The vertical singlet–triplet gap of 4-methylimidazole, by partitioning

4-Methylimidazole, C₄H₆N₂, has the SMILES Cc1c[nH]cn1, whose order numbers its heavy atoms. Its heavy atoms are held planar, with these (x, y, z) in Å and their images under x → −x: C1 (0, 0.23, 1.91), C2 (0, 0.13, 0.41), C3 (0, −0.99, −0.37), N4 (0, −0.54, −1.68), C5 (0, 0.83, −1.62), N6 (0, 1.26, −0.39), H on C1 (−0.88, 0.78, 2.27), H on C1 (0, −0.76, 2.37). The other hydrogens lie on the outer bisectors, with C–H = 1.09 Å and N–H = 1.01 Å. π means odd in x. Ĥ is the Coulomb Hamiltonian of 8 π electrons (36 more are frozen) in 7 orbitals: π₁² π₂² π₃² π₄² of Hartree–Fock (RHF) in cc-pVDZ, and the 3 virtual π combinations closest to the STO-3G space. Its rounded integrals define a finite-basis problem, not the continuum one. Energies are in mEh, with totals counted from E(RHF) = −263.877 Eh. The Fock levels are π₁ −597 (29% on N4), π₂ −542 (41% on C1), π₃ −385 (46% on N6), π₄ −308 (39% on C3), π₅ 282 (38% on C5), π₆ 343 (37% on C2) and π₇ 665 (47% each on C1 and H). Percentages are uncertified weights of orbitals on atoms (all H together) and, below, of vectors in excitations i → a of the RHF determinant (only the largest are listed). The active orbitals are then relaxed to minimize the mean energy of the two states below (CASSCF), and keep their names.

Bound G = E(triplet) − E(singlet) between the lowest states of each spin in these orbitals (labels in Cs), from growing sets of perturbatively selected configurations. Bounds are rounded outwards. Widths are taken from the printed bounds; other table entries, intermediate steps and diagnostics use unrounded values.

As an exception, the bounds on G come from the printed bounds on the two energies. The Ritz bound U is rounded up.

Each set starts from the heaviest configuration in its spin's lowest state, as found by an untimed diagonalization. The kept configurations give a Ritz bound U, with residual r. Replacing Ĥ's block among the others by anything smaller gives a lower bound, as a small Schur complement. Two choices are a flat floor q, and a scaled diagonal U + κ(D − U), with D each configuration's mean energy. The best q and κ are found from that whole block, and proved by Cholesky factorizations. For small r, the scaled bound is usually about U − e₂/κ, where e₂ = Σr²/(D − U) is the second-order correction.

The singlet (490 ¹A′ states) starts from RHF's occupations. Its largest second-order terms are 8.20 (π₃ π₄ → π₅ π₆), 8.02 (π₄² → π₅²) and 6.24 (π₃² → π₅²). With a residual norm of 234.03 and q = 213, the flat bound is 107.62 − √(105.38² + 234.03²) ≈ −149.1.
kept | ms | U | ‖r‖ | q | flat bound | e₂ | κ | scaled bound | state that limits κ
1 | 51 | 2.3 | 234 | 213 | −149.1 | 57.1 | 0.37 | −111.9 | 21% π₃ → π₅
5 | 49 | −18.1 | 200 | 250 | −126.7 | 34.8 | 0.47 | −84.4 | 29% π₃ → π₅
15 | 51 | −43.1 | 141 | 273 | −101.5 | 14.4 | 0.58 | −68.1 | 43% π₃ → π₅
45 | 51 | −55.0 | 78.3 | 290 | −76.9 | 3.38 | 0.63 | −60.8 | 9.2% π₂ π₄ → π₅ π₇
104 | 59 | −58.1 | 39.4 | 539 | −61.0 | 0.677 | 0.65 | −59.2 | 8.4% π₂ π₄ → π₅ π₇
220 | 96 | −58.72 | 17.6 | 828 | −59.11 | 0.121 | 0.72 | −58.91 | 8.0% π₂ π₄² → π₅ π₆ π₇
With 104 kept, the scaled bound is 0.34 under the uncertified −58.857, and the flat one 2.1. Plain U − e₂ is no bound: with 1 kept it gives −54.8, above that −58.857.

The triplet (588 ³A′ states) starts from π₄ → π₅. Left outside is a state that is 50% π₃ → π₅, too low for a useful κ. With a residual norm of 209.01 and q = 170, the flat bound is 181.90 − √(11.90² + 209.01²) ≈ −27.5.
kept | ms | U | ‖r‖ | q | flat bound | e₂ | κ | scaled bound | state that limits κ
1 | 39 | 193.9 | 209 | 170 | −27.5 | – | – | – | 50% π₃ → π₅
5 | 78 | 161.2 | 199 | 366 | 39.7 | 40.7 | 0.45 | 85.5 | 42% π₁ → π₅
16 | 82 | 137.6 | 158 | 414 | 62.8 | 20.2 | 0.53 | 99.1 | 23% π₄² → π₅ π₆
50 | 81 | 120.3 | 95.3 | 450 | 91.6 | 6.01 | 0.59 | 109.7 | 19% π₂ π₄ → π₅ π₇
123 | 92 | 116.2 | 65.8 | 458 | 101.2 | 2.37 | 0.64 | 112.3 | 22% π₂ π₃ → π₆ π₇
265 | 150 | 113.89 | 28.0 | 855 | 112.73 | 0.351 | 0.68 | 113.35 | 29% π₂ π₃ → π₆ π₇
With 123 kept, the scaled bound is 1.2 under the uncertified 113.501, and the flat one 12. Plain U − e₂ is no bound: with 5 kept it gives 120.5, above that 113.501. Ignoring the signs outside the kept 123, as Gershgorin's discs do, would cut κ from 0.64 to −0.15.

Row by row, with the better lower bound, G lies in [−29.8, 305.8], [103.6, 245.6], [142.2, 205.7], [164.7, 181.1], [170.4, 175.4] and [172.07, 172.80]. The last is [4.682, 4.703] eV, with a width of 0.42% of the uncertified |G| = 172.4 mEh. In this space the singlet is lower, as row 2 is the first to show.

Varying C1–C2 (moving its two sides rigidly), with new orbitals and about 45% kept:
C1–C2 | singlet | energy | triplet | energy | G
1.30 Å | ¹A′, 93% RHF's occupations | [−24.68, −24.43] | ³A′, 76% π₄ → π₅ | [145.51, 146.33] | [169.94, 171.01]
1.50 Å | ¹A′, 93% RHF's occupations | [−58.91, −58.72] | ³A′, 77% π₄ → π₅ | [113.35, 113.89] | [172.07, 172.80]
1.70 Å | ¹A′, 92% RHF's occupations | [−39.451, −39.363] | ³A′, 78% π₄ → π₅ | [133.40, 133.63] | [172.763, 173.081]
1.80 Å | ¹A′, 92% RHF's occupations | [−21.818, −21.760] | ³A′, 78% π₄ → π₅ | [151.13, 151.29] | [172.890, 173.108]